Sharing the field among bonds: the XYZ model in a field on a triangle

Each site has a spin ½ with Pauli matrices X, Y, Z, and a string is a product of these. Enclose the lowest eigenvalue E₀ of
  (a) H = −5X₁X₂ − Y₁Y₂ − Z₁Z₂ − 5X₁X₃ − Y₁Y₃ − Z₁Z₃ − 5X₂X₃ − Y₂Y₃ − Z₂Z₃ − 6Z₁ − 6Z₂ − 6Z₃
  (b) H = −2X₁X₂ + Y₁Y₂ − Z₁Z₂ − 2X₁X₃ + Y₁Y₃ − Z₁Z₃ − 2X₂X₃ + Y₂Y₃ − Z₂Z₃ − 6Z₁ − 6Z₂ − 6Z₃
  (c) H = −4X₁X₂ − Y₁Y₂ − 4X₁X₃ − Y₁Y₃ − 4X₂X₃ − Y₂Y₃ − 2Z₁ − 2Z₂ − 2Z₃
  (d) H = −4X₁X₂ − Y₁Y₂ − Z₁Z₂ − 4X₁X₃ − Y₁Y₃ − Z₁Z₃ − 4X₂X₃ − Y₂Y₃ − 4Z₁ − 2Z₂ − 2Z₃

Bounds are rounded outwards (lower ones down, upper ones up). Percentages come from the rounded numbers as printed.

(a) Giving each term its own lowest eigenvalue, E₀ ≥ −39. On one bond, ZZ = q = ±1 is conserved, so YY = −qXX and the second Z is q times the first. That leaves two anticommuting strings, so xXX + yYY + zZZ with fields −b and −b′ has the lowest level qz − √((x − qy)² + (b + qb′)²), listed below for q = 1 and then −1. Each site's field may be divided among its bonds so as to raise the total. Split H into the left sides of
  −5X₁X₂ − Y₁Y₂ − Z₁Z₂ − 3Z₁ − 3Z₂ ≥ min(−1 − √(4² + 6²), 1 − √(6² + 0²)) = −1 − 2√13
  −5X₁X₃ − Y₁Y₃ − Z₁Z₃ − 3Z₁ − 3Z₃ ≥ −1 − 2√13
  −5X₂X₃ − Y₂Y₃ − Z₂Z₃ − 3Z₂ − 3Z₃ ≥ −1 − 2√13
So E₀ ≥ −3 − 6√13 ≥ −24.6334.

For an upper bound, take the state (unnormalized, with Z = 1 on ↑):
  5|↑↑↑⟩ + |↑↓↓⟩ + |↓↑↓⟩ + |↓↓↑⟩ on sites 1, 2 and 3, with ⟨Z₁⟩ = ⟨Z₂⟩ = ⟨Z₃⟩ = ⟨Z₁Z₂⟩ = ⟨Z₁Z₃⟩ = ⟨Z₂Z₃⟩ = 6/7, ⟨X₁X₂⟩ = ⟨X₁X₃⟩ = ⟨X₂X₃⟩ = 3/7, ⟨Y₁Y₂⟩ = ⟨Y₁Y₃⟩ = ⟨Y₂Y₃⟩ = −2/7
This gives ⟨H⟩ = −5·(3/7) + 2/7 − 6/7 − 5·(3/7) + 2/7 − 6/7 − 5·(3/7) + 2/7 − 6/7 − 6·(6/7) − 6·(6/7) − 6·(6/7) = −165/7 ≤ −23.5714.

Hence −24.6334 ≤ E₀ ≤ −23.5714, a gap of 4.5% of the trial energy's depth below the spectrum's mean (at 0). Numerically (uncertified) E₀ ≈ −23.5830, so the lower bound has 99% of the slack.

(b) Term by term, E₀ ≥ −30. Split H into the left sides of
  −2X₁X₂ + Y₁Y₂ − Z₁Z₂ − 3Z₁ − 3Z₂ ≥ min(−1 − √(3² + 6²), 1 − √(1² + 0²)) = −1 − 3√5
  −2X₁X₃ + Y₁Y₃ − Z₁Z₃ − 3Z₁ − 3Z₃ ≥ −1 − 3√5
  −2X₂X₃ + Y₂Y₃ − Z₂Z₃ − 3Z₂ − 3Z₃ ≥ −1 − 3√5
So E₀ ≥ −3 − 9√5 ≥ −23.1247.

For an upper bound, take the state:
  7|↑↑↑⟩ + |↑↓↓⟩ + |↓↑↓⟩ + |↓↓↑⟩ on sites 1, 2 and 3, with ⟨Z₁⟩ = ⟨Z₂⟩ = ⟨Z₃⟩ = ⟨Z₁Z₂⟩ = ⟨Z₁Z₃⟩ = ⟨Z₂Z₃⟩ = 12/13, ⟨X₁X₂⟩ = ⟨X₁X₃⟩ = ⟨X₂X₃⟩ = 4/13, ⟨Y₁Y₂⟩ = ⟨Y₁Y₃⟩ = ⟨Y₂Y₃⟩ = −3/13
This gives ⟨H⟩ = −2·(4/13) − 3/13 − 12/13 − 2·(4/13) − 3/13 − 12/13 − 2·(4/13) − 3/13 − 12/13 − 6·(12/13) − 6·(12/13) − 6·(12/13) = −285/13 ≤ −21.9230.

Hence −23.1247 ≤ E₀ ≤ −21.9230, a gap of 5.5% of the trial energy's depth below the spectrum's mean (at 0). Numerically E₀ ≈ −22.0000, so the lower bound has 94% of the slack.

(c) Term by term, E₀ ≥ −21. Split H into the left sides of
  −4X₁X₂ − Y₁Y₂ − Z₁ − Z₂ ≥ min(−√(3² + 2²), −√(5² + 0²)) = −5
  −4X₁X₃ − Y₁Y₃ − Z₁ − Z₃ ≥ −5
  −4X₂X₃ − Y₂Y₃ − Z₂ − Z₃ ≥ −5
So E₀ ≥ −15.

For an upper bound, take the state:
  2|↑↑↓⟩ + 2|↑↓↑⟩ + 2|↓↑↑⟩ + |↓↓↓⟩ on sites 1, 2 and 3, with ⟨Z₁⟩ = ⟨Z₂⟩ = ⟨Z₃⟩ = 3/13, ⟨X₁X₂⟩ = ⟨X₁X₃⟩ = ⟨X₂X₃⟩ = 12/13, ⟨Y₁Y₂⟩ = ⟨Y₁Y₃⟩ = ⟨Y₂Y₃⟩ = 4/13
This gives ⟨H⟩ = −4·(12/13) − 4/13 − 4·(12/13) − 4/13 − 4·(12/13) − 4/13 − 2·(3/13) − 2·(3/13) − 2·(3/13) = −174/13 ≤ −13.3846.

Hence −15 ≤ E₀ ≤ −13.3846, a gap of 12% of the trial energy's depth below the spectrum's mean (at 0). Numerically E₀ ≈ −13.3923, so the lower bound has over 99% of the slack.

(d) Term by term, E₀ ≥ −25. Split H into the left sides of
  −4X₁X₂ − Y₁Y₂ − Z₁Z₂ − 2Z₁ ≥ min(−1 − √(3² + 2²), 1 − √(5² + 2²)) = −1 − √13
  −4X₁X₃ − Y₁Y₃ − Z₁Z₃ − 2Z₁ ≥ −1 − √13
  −4X₂X₃ − Y₂Y₃ − 2Z₂ − 2Z₃ ≥ min(−√(3² + 4²), −√(5² + 0²)) = −5
So E₀ ≥ −7 − 2√13 ≥ −14.2112.

For an upper bound, take the state:
  5|↑↑↑⟩ + 2|↑↓↓⟩ + 2|↓↑↓⟩ + 2|↓↓↑⟩ on sites 1, 2 and 3, with ⟨Z₁⟩ = ⟨Z₂⟩ = ⟨Z₃⟩ = ⟨Z₁Z₂⟩ = ⟨Z₁Z₃⟩ = 21/37, ⟨X₁X₂⟩ = ⟨X₁X₃⟩ = ⟨X₂X₃⟩ = 28/37, ⟨Y₁Y₂⟩ = ⟨Y₁Y₃⟩ = ⟨Y₂Y₃⟩ = −12/37
This gives ⟨H⟩ = −4·(28/37) + 12/37 − 21/37 − 4·(28/37) + 12/37 − 21/37 − 4·(28/37) + 12/37 − 4·(21/37) − 2·(21/37) − 2·(21/37) = −510/37 ≤ −13.7837.

Hence −14.2112 ≤ E₀ ≤ −13.7837, a gap of 3.1% of the trial energy's depth below the spectrum's mean (at 0). Numerically E₀ ≈ −13.8046, so the lower bound has 95% of the slack.